22 + 2 unequal charges on the sphere S² with the logarithmic repulsion −ln r

24 classical particles lie on the unit sphere in ℝ³: 22 of kind A with charge q = 1 and 2 of kind B with charge q = 6. A pair at chord distance r has the energy qq′ times −ln r. Enclose the lowest total energy E₀.

Bounds are rounded outwards (lower ones down, upper ones up). Unless stated otherwise, gaps come from the printed bounds, and shares of the gap are rounded so that they add up.

With t = x·y = 1 − r²/2, two unit charges have f(t) = −½ ln(2 − 2t). The zonal polynomials of S² are P₁ = t, P₂ = (3t² − 1)/2, P₃ = (5t³ − 3t)/2, P₄ = (35t⁴ − 30t² + 3)/8, … By the addition theorem, Σ_ij z_i z_j P_k(t_ij) ≥ 0 for any weights z.

First take z = q. Then any h = Σ c_k P_k ≤ f with c₁, c₂, … ≥ 0 gives E₀ ≥ [1156c₀ − 94h(1)]/2, as Σq = 34 and Σq² = 94. That is the Delsarte–Yudin problem for M = 578/47 ≈ 12.298 equal particles. If their low multipoles vanished, a particle's partners would have Σ t^j = M⟨t^j⟩ − 1, with the uniform average ⟨t^j⟩, that is −1, 3.0993, −1, 1.4596, −1, 0.7568, … The best h of degree m touches f at the nodes t of their Gauss or Radau rule, with weights w, and proves 47 Σ w f. The table uses the unrounded t and w.
m | t (w) | f(t) | lower bound
1 | −0.089 (11.3) | −0.3890 | −206.6
2 | −1 (2.74), 0.204 (8.55) | −0.6931, −0.2326 | −182.9
3 | −0.638 (5.3), 0.397 (6) | −0.5932, −0.09390 | −174.3
4 | −1 (1.05), −0.438 (5.18), 0.457 (5.07) | −0.6931, −0.5281, −0.04146 | −172.60
5 | −0.958 (1.29), −0.412 (5), 0.461 (5) | −0.6825, −0.5192, −0.03793 | −172.53

A single h touches f at the same t for all pairs, whatever their charges. Instead give pairs of the kinds a and b their own h_ab = c_ab + Σ G_k[a, b] P_k ≤ f. If the matrices G_k are positive semidefinite, each multipole term T_k = ½ Σ_ij q_i q_j G_k[a_i, a_j] P_k(t_ij) is nonnegative, and E is a constant plus Σ_pairs qq′(f − h_ab) + Σ T_k. A certificate of degree 4, checked in interval arithmetic, is
h_AA = −0.23012 + 0.665 P₁ + 0.2893 P₂ + 0.14 P₃ + 0.0525 P₄
h_AB = −0.25448 + 0.5857 P₁ + 0.1916 P₂ + 0.0534 P₃ + 0.0067 P₄
h_BB = −0.28465 + 0.5159 P₁ + 0.1269 P₂ + 0.0204 P₃ + 0.0009 P₄
The G_k pass an exact positivity test, with determinants 2.9×10⁻⁵, 1.6×10⁻⁶, 4.4×10⁻⁶, 2.4×10⁻⁶. The constant is qq′c_ab for each pair, less ½q² Σ_k G_k[a, a] for each particle:
E₀ ≥ 231 × (−0.23012) + 264 × (−0.25448) + 36 × (−0.28465) − 11 × 1.1468 − 36 × 0.6641 = −167.11024.

Semidefinite programs give the best certificates. The middle columns are the dual optimum's nearest shell with at least 0.05 partners, as t (partners), and are uncertified.
degree | A around A | A around B | B around B | lower bound | seconds
1 | 0.025 (21) | −0.149 (22) | −0.355 (1) | −205.0 | 0.07
2 | 0.357 (16.18) | 0.097 (16.35) | −0.231 (1) | −180.4 | 0.1
4 | 0.673 (8.75) | 0.225 (13.18) | −0.207 (0.75) | −167.09 | 0.2
6 | 0.764 (5.67) | 0.353 (9.69) | −0.141 (0.4) | −164.280 | 0.3
8 | 0.792 (4.69) | 0.386 (7.96) | −0.13 (0.74) | −163.777 | 0.4
13 | 0.794 (4.45) | 0.397 (8.42) | −0.101 (0.2) | −163.7298 | 0.7
22 | 0.795 (4.39) | 0.396 (8.64) | −0.101 (0.09) | −163.7261 | 1.3

The best of 800 numerical descents (point group C2) has its nearest pairs in these ranges (up to four in a row).
pairs | t (partners) | energy of all such pairs
A around A | 0.85 to 0.75 (4.18), 0.68 (0.18), 0.56 (0.18), 0.48 to 0.16 (5.09) | −55.42206
A around B | 0.43 to 0.3 (9), −0.07 to −0.21 (8), −0.34 (1), −0.44 (1) | −83.80404
B around B | −0.94 (1) | −24.42347
So −163.7261 ≤ E₀ ≤ −163.6495. Relative to the correlation energy (the 61.09 saved over random positions), the gap is 15% with a single h of degree 5, and with matrices 68% at degree 1, 27% at 2, 5.6% at 4, 1.0% at 6, 0.21% at 8, 0.13% at 13 and 0.13% at 22.

From unrounded values, the last gap comes from f − h on AA pairs (33%), T₈ (18%), T₆ (11%), f − h on AB pairs (9%) and other terms, each no larger (29% in all). In the degree-22 certificate, the top eigenvectors of G₁, G₂, …, times the charges, weight a B 5.09, 3.5, 1.62, −0.09, −1.19, −1.43, −0.7 times as much as an A, against the charge ratio 6.